Conserved strings in an Ising model with transverse fields on some sites on a star with four arms

Each site has a spin ½ with Pauli matrices X, Y, Z, and a string is a product of these. Find the lowest eigenvalue E₀, and the next, of
  (a) H = −Z₁Z₂ − Z₁Z₃ − Z₁Z₄ − Z₁Z₅ − X₄ − X₅
  (b) H = 2Z₁Z₂ + 2Z₁Z₃ + Z₁Z₄ + 2Z₁Z₅ − 4X₂ − 3X₄
  (c) H = 4Z₁Z₂ + Z₁Z₃ + Z₁Z₄ + Z₁Z₅ − 2X₃
  (d) H = −2Z₁Z₂ − 3Z₁Z₃ − 3Z₁Z₄ − 3Z₁Z₅ − 2X₅

Lower bounds are rounded down.

(a) A sum Σ aP of mutually anticommuting strings squares to Σ a², so it is at least −√(Σ a²). Splitting the terms into such groups,
  −X₄ − Z₁Z₄ ≥ −√(1 + 1) = −√2
  −X₅ − Z₁Z₅ ≥ −√(1 + 1) = −√2
  −Z₁Z₂ − Z₁Z₃ ≥ −2 (term by term)
and E₀ ≥ −2 − 2√2 ≥ −4.8285.

The independent strings q₁ = Z₁Z₂ and q₂ = Z₁Z₃ commute with each other and with every term, so each can be set to ±1. Since Z₁Z₂ = q₁, Z₁Z₃ = q₂,
  H = −q₁ − q₂ − Z₁Z₄ − X₄ − Z₁Z₅ − X₅.
Here Z₁Z₄ and X₄ anticommute, and Z₁Z₅ and X₅ anticommute, while the two groups commute. In a sector both groups and their product are traceless, so each gives a square root with either sign.

Each row is a sector. Its lowest level is the constant, if any, minus the length of each vector of coefficients.
q₁ q₂ | constant | coefficients of Z₁Z₄, X₄ | coefficients of Z₁Z₅, X₅ | lowest level
+ + | −2 | (−1, −1) | (−1, −1) | −2 − 2√2 ≈ −4.828
+ − | 0 | (−1, −1) | (−1, −1) | −2√2 ≈ −2.828
− + | 0 | (−1, −1) | (−1, −1) | −2√2 ≈ −2.828
− − | 2 | (−1, −1) | (−1, −1) | 2 − 2√2 ≈ −0.828

Each choice of the q's and of the roots' signs holds two states. So E₀ = −2 − 2√2 ≈ −4.8284, with two states. The next level is −2√2, and the gap is 2. The first bound was already exact.

(b) Grouping the terms,
  −4X₂ + 2Z₁Z₂ ≥ −√(16 + 4) = −2√5
  −3X₄ + Z₁Z₄ ≥ −√(9 + 1) = −√10
  2Z₁Z₃ + 2Z₁Z₅ ≥ −4 (term by term)
and E₀ ≥ −4 − 2√5 − √10 ≥ −11.6345.

The independent strings q₁ = Z₁Z₃ and q₂ = Z₁Z₅ commute with each other and with every term, so each can be set to ±1. Since Z₁Z₃ = q₁, Z₁Z₅ = q₂,
  H = 2q₁ + 2q₂ + 2Z₁Z₂ − 4X₂ + Z₁Z₄ − 3X₄.
Here Z₁Z₂ and X₂ anticommute, and Z₁Z₄ and X₄ anticommute, while the two groups commute. In a sector both groups and their product are traceless, so each gives a square root with either sign.

q₁ q₂ | constant | coefficients of Z₁Z₂, X₂ | coefficients of Z₁Z₄, X₄ | lowest level
+ + | 4 | (2, −4) | (1, −3) | 4 − 2√5 − √10 ≈ −3.634
+ − | 0 | (2, −4) | (1, −3) | −2√5 − √10 ≈ −7.634
− + | 0 | (2, −4) | (1, −3) | −2√5 − √10 ≈ −7.634
− − | −4 | (2, −4) | (1, −3) | −4 − 2√5 − √10 ≈ −11.634

Each choice of the q's and of the roots' signs holds two states. So E₀ = −4 − 2√5 − √10 ≈ −11.6344, with two states. The next level is −2√5 − √10, and the gap is 4. The first bound was already exact.

(c) Grouping the terms,
  −2X₃ + Z₁Z₃ ≥ −√(4 + 1) = −√5
  4Z₁Z₂ + Z₁Z₄ + Z₁Z₅ ≥ −6 (term by term)
and E₀ ≥ −6 − √5 ≥ −8.2361.

The independent strings q₁ = Z₁Z₂, q₂ = Z₁Z₄ and q₃ = Z₁Z₅ commute with each other and with every term, so each can be set to ±1. Since Z₁Z₂ = q₁, Z₁Z₄ = q₂, Z₁Z₅ = q₃,
  H = 4q₁ + q₂ + q₃ + Z₁Z₃ − 2X₃.
Here Z₁Z₃ and X₃ anticommute. In a sector their sum is traceless, and gives a square root with either sign.

q₁ q₂ q₃ | constant | coefficients of Z₁Z₃, X₃ | lowest level
+ + + | 6 | (1, −2) | 6 − √5 ≈ 3.764
+ + − | 4 | (1, −2) | 4 − √5 ≈ 1.764
+ − + | 4 | (1, −2) | 4 − √5 ≈ 1.764
+ − − | 2 | (1, −2) | 2 − √5 ≈ −0.236
− + + | −2 | (1, −2) | −2 − √5 ≈ −4.236
− + − | −4 | (1, −2) | −4 − √5 ≈ −6.236
− − + | −4 | (1, −2) | −4 − √5 ≈ −6.236
− − − | −6 | (1, −2) | −6 − √5 ≈ −8.236

Each choice of the q's and of the roots' signs holds two states. So E₀ = −6 − √5 ≈ −8.2361, with two states. The next level is −4 − √5, and the gap is 2. The first bound was already exact.

(d) Grouping the terms,
  −2X₅ − 3Z₁Z₅ ≥ −√(4 + 9) = −√13
  −2Z₁Z₂ − 3Z₁Z₃ − 3Z₁Z₄ ≥ −8 (term by term)
and E₀ ≥ −8 − √13 ≥ −11.6056.

The independent strings q₁ = Z₁Z₂, q₂ = Z₁Z₃ and q₃ = Z₁Z₄ commute with each other and with every term, so each can be set to ±1. Since Z₁Z₂ = q₁, Z₁Z₃ = q₂, Z₁Z₄ = q₃,
  H = −2q₁ − 3q₂ − 3q₃ − 3Z₁Z₅ − 2X₅.
Here Z₁Z₅ and X₅ anticommute. In a sector their sum is traceless, and gives a square root with either sign.

q₁ q₂ q₃ | constant | coefficients of Z₁Z₅, X₅ | lowest level
+ + + | −8 | (−3, −2) | −8 − √13 ≈ −11.606
+ + − | −2 | (−3, −2) | −2 − √13 ≈ −5.606
+ − + | −2 | (−3, −2) | −2 − √13 ≈ −5.606
+ − − | 4 | (−3, −2) | 4 − √13 ≈ 0.394
− + + | −4 | (−3, −2) | −4 − √13 ≈ −7.606
− + − | 2 | (−3, −2) | 2 − √13 ≈ −1.606
− − + | 2 | (−3, −2) | 2 − √13 ≈ −1.606
− − − | 8 | (−3, −2) | 8 − √13 ≈ 4.394

Each choice of the q's and of the roots' signs holds two states. So E₀ = −8 − √13 ≈ −11.6056, with two states. The next level is −4 − √13, and the gap is 4. The first bound was already exact.